Young-diagram inequalities for the SU(4) J₁–J₂–J₃ chain

For each n ∈ ℤ, the site aₙ has four states (colours), P swaps two sites, and

H = Σₙ [P(aₙ, aₙ₊₁) + P(aₙ, aₙ₊₂) + P(aₙ, aₙ₊₃)].

Bound the ground-state energy per site, e, in exact rationals.

Bounds are rounded outwards (lower ones down, upper ones up), but values after ≈ are rounded to the nearest. The gap and percentages come from the printed bounds.

Averaged over n, let x = ⟨P(aₙ, aₙ₊₁)⟩, y = ⟨P(aₙ, aₙ₊₂)⟩ and z = ⟨P(aₙ, aₙ₊₃)⟩, so that e = x + y + z. A block here is two groups of sites, with one coupling inside each and one between them. The sum P(A) of all swaps in a group equals Σ(column − row) over the boxes of its Young diagram, which has at most four rows and is written by row lengths. The swaps across are P(A; B) = P(A ∪ B) − P(A) − P(B), and α⊗β → γ gives the diagrams of A, B and A ∪ B. A block's lowest level is a linear inequality on the means, and a linear program combines these.

Single bonds give x ≥ −1, y ≥ −1 and z ≥ −1, so e ≥ −1 − 1 − 1 = −3. Such blocks of three or four gain nothing in x, y and z alone.

Blocks of five sites:
- 3P(a₂, a₃, a₄; a₁, a₅) + P(a₂, a₃, a₄) is least for [111]⊗[2] → [2111], at 3(−5 + 3 − 1) + (−3) = −12, tied with [21]⊗[11] → [2111], so 8x + 7y + 6z ≥ −12 (the last optimum had −21).
- 2P(a₁, a₂, a₆; a₃, a₄) − P(a₃, a₄) is least for [111]⊗[2] → [2111], at 2(−5 + 3 − 1) − 1 = −7, tied with [21]⊗[11] → [2111] and [21]⊗[2] → [221], so x + 6y + 4z ≥ −7 (was −11).
Then e = (5/41)(8x + 7y + 6z) + (1/41)(x + 6y + 4z) + (7/41)z ≥ −60/41 − 7/41 − 7/41 = −74/41 ≈ −1.8049. An optimal point is x = −15/41, y = −18/41, z = −1.

Blocks of six sites:
- P(a₁, a₂, a₅, a₆; a₃, a₄) is least for [211]⊗[2] → [2211], at −5 + 2 − 1 = −4, tied with [22]⊗[11] → [2211], [22]⊗[2] → [222] and [31]⊗[11] → [3111], so x + 2y + z ≥ −2 (was −92/41).
- P(a₁, a₂, a₃, a₅, a₇; a₄) is least for [221]⊗[1] → [2211], at −5 + 2 = −3, tied with [311]⊗[1] → [3111], so 2x + y + 2z ≥ −3 (was −130/41).
Then e = (1/3)(x + 2y + z) + (1/3)(2x + y + 2z) ≥ −2/3 − 1 = −5/3 ≈ −1.6667. An optimal point is x = −1/2, y = −1/3, z = −5/6.

Bring in the uncoupled p = ⟨P(aₙ, aₙ₊₄)⟩ and q = ⟨P(aₙ, aₙ₊₅)⟩, which must cancel in the end:
- 3P(a₁, a₅, a₆; a₂, a₃, a₄) + P(a₁, a₅, a₆) + 3P(a₂, a₃, a₄) is least for [21]⊗[111] → [2211], at 3(−5 − 0 + 3) + 0 + 3×(−3) = −15, tied with [21]⊗[21] → [2211] and [3]⊗[111] → [3111], so 13x + 12y + 9z + 4p + q ≥ −15.
- 2P(a₁, a₅; a₂) − P(a₁, a₅) is least for [11]⊗[1] → [111], at 2(−3 + 1) − (−1) = −3, tied with [2]⊗[1] → [21], so 2x + 2z − p ≥ −3.
- 2P(a₁, a₆; a₃) − P(a₁, a₆) is least for [11]⊗[1] → [111], at 2(−3 + 1) − (−1) = −3, tied with [2]⊗[1] → [21], so 2y + 2z − q ≥ −3.
Then e = (1/4)(x + 2y + z) + (1/28)(13x + 12y + 9z + 4p + q) + (1/7)(2x + 2z − p) + (1/28)(2y + 2z − q) + (1/14)z ≥ −1/2 − 15/28 − 3/7 − 3/28 − 1/14 = −23/14 ≈ −1.6429. An optimal point is x = −2/7, y = −5/14, z = −1, p = 3/7, q = 2/7.

Bring in the uncoupled r = ⟨P(aₙ, aₙ₊₆)⟩, which must cancel in the end:
- 4P(a₁, a₂, a₆, a₇; a₄) − P(a₁, a₂, a₆, a₇) is least for [211]⊗[1] → [2111], at 4(−5 + 2) − (−2) = −10, tied with [31]⊗[1] → [311] and [4]⊗[1] → [41], so −2x + 8y + 8z − p − 2q − r ≥ −10.
- 2P(a₁, a₄, a₅; a₂, a₇) − P(a₂, a₇) is least for [111]⊗[2] → [2111], at 2(−5 + 3 − 1) − 1 = −7, tied with [21]⊗[11] → [2111] and [21]⊗[2] → [221], so 2x + 4y + 4z − q + 2r ≥ −7.
Then e = (13/73)(x + 2y + z) + (3/73)(13x + 12y + 9z + 4p + q) + (1/73)(−2x + 8y + 8z − p − 2q − r) + (1/146)(2x + 4y + 4z − q + 2r) + (11/73)(2x + 2z − p) + (1/146)(2y + 2z − q) ≥ −26/73 − 45/73 − 10/73 − 7/146 − 33/73 − 3/146 = −119/73 ≈ −1.6301. An optimal point is x = −32/73, y = −27/73, z = −60/73, p = 35/73, q = 45/73, r = −27/73.

All two-group blocks of up to six among seven consecutive sites, with 6 unknowns, stay at −119/73. The uncoupled p, q and r were picked with hindsight, by trying subsets of the means in this program's certificate.

From above, take products of antisymmetrized blocks. A swap is −1 inside one, and between blocks its mean is the chance of equal colours. Periods of 1, 2, 3 and 4 sites were searched.
- Single sites, repeated every four sites: give colour 1 to a₁, colour 2 to a₂, colour 3 to a₃ and colour 4 to a₄. Then x = 0, y = 0 and z = 0, so e ≤ 0.
- Pairs, repeated every four sites: antisymmetrize a₁a₂ in colours {1, 2} and a₃a₄ in colours {3, 4}. Then x = (−2×1 + 2×0)/4 = −1/2, y = 0 and z = (2×0 + 2×1/2)/4 = 1/4, so e ≤ −1/4 = −0.25.
- Up to four sites, repeated every four sites: antisymmetrize a₁a₂a₃a₄ in a singlet. Then x = (−3×1 + 1/4)/4 = −11/16, y = (−2×1 + 2×1/4)/4 = −3/8 and z = (−1 + 3×1/4)/4 = −1/16, so e ≤ −9/8 = −1.125.

Numerically, weighted clusters of 8 sites certify e ≥ −1.50001 (4 s), and a matrix-product state of bond dimension 32 certifies e ≤ −1.194 (4 s). The gap between the rational bounds −119/73 and −9/8 is 0.505, about 26% of the best upper bound's depth below the infinite-temperature energy of 0.75.

The matrix-product state has x = −0.638, y = −0.405, z = −0.151, p = 0.406, q = 0.247 and r = 0.211 (uncertified).

With coupling J on the z bonds, e = x + y + Jz. Keep to coupled pairs. Other blocks then matter too:
- 2P(a₁, a₃; a₂) − P(a₁, a₃) is least for [11]⊗[1] → [111], at 2(−3 + 1) − (−1) = −3, tied with [2]⊗[1] → [21], so 4x − y ≥ −3.
- 2P(a₁, a₄; a₂) − P(a₁, a₄) is least for [11]⊗[1] → [111], at 2(−3 + 1) − (−1) = −3, tied with [2]⊗[1] → [21], so 2x + 2y − z ≥ −3.
- 2P(a₁, a₃, a₅; a₂, a₄) − P(a₂, a₄) is least for [111]⊗[2] → [2111], at 2(−5 + 3 − 1) − 1 = −7, tied with [21]⊗[11] → [2111] and [21]⊗[2] → [221], so 8x − y + 4z ≥ −7.

J | optimal x, y, z | e ≥
0 to 5/9 | −17/19, −11/19, 1/19 | −28/19 + (1/19)J
5/9 to 13/17 | −7/8, −1/2, −1/8 | −11/8 − (1/8)J
13/17 to 1 | −1/2, −1/3, −5/6 | −5/6 − (5/6)J
1 to 4 | −1/3, −1/3, −1 | −2/3 − J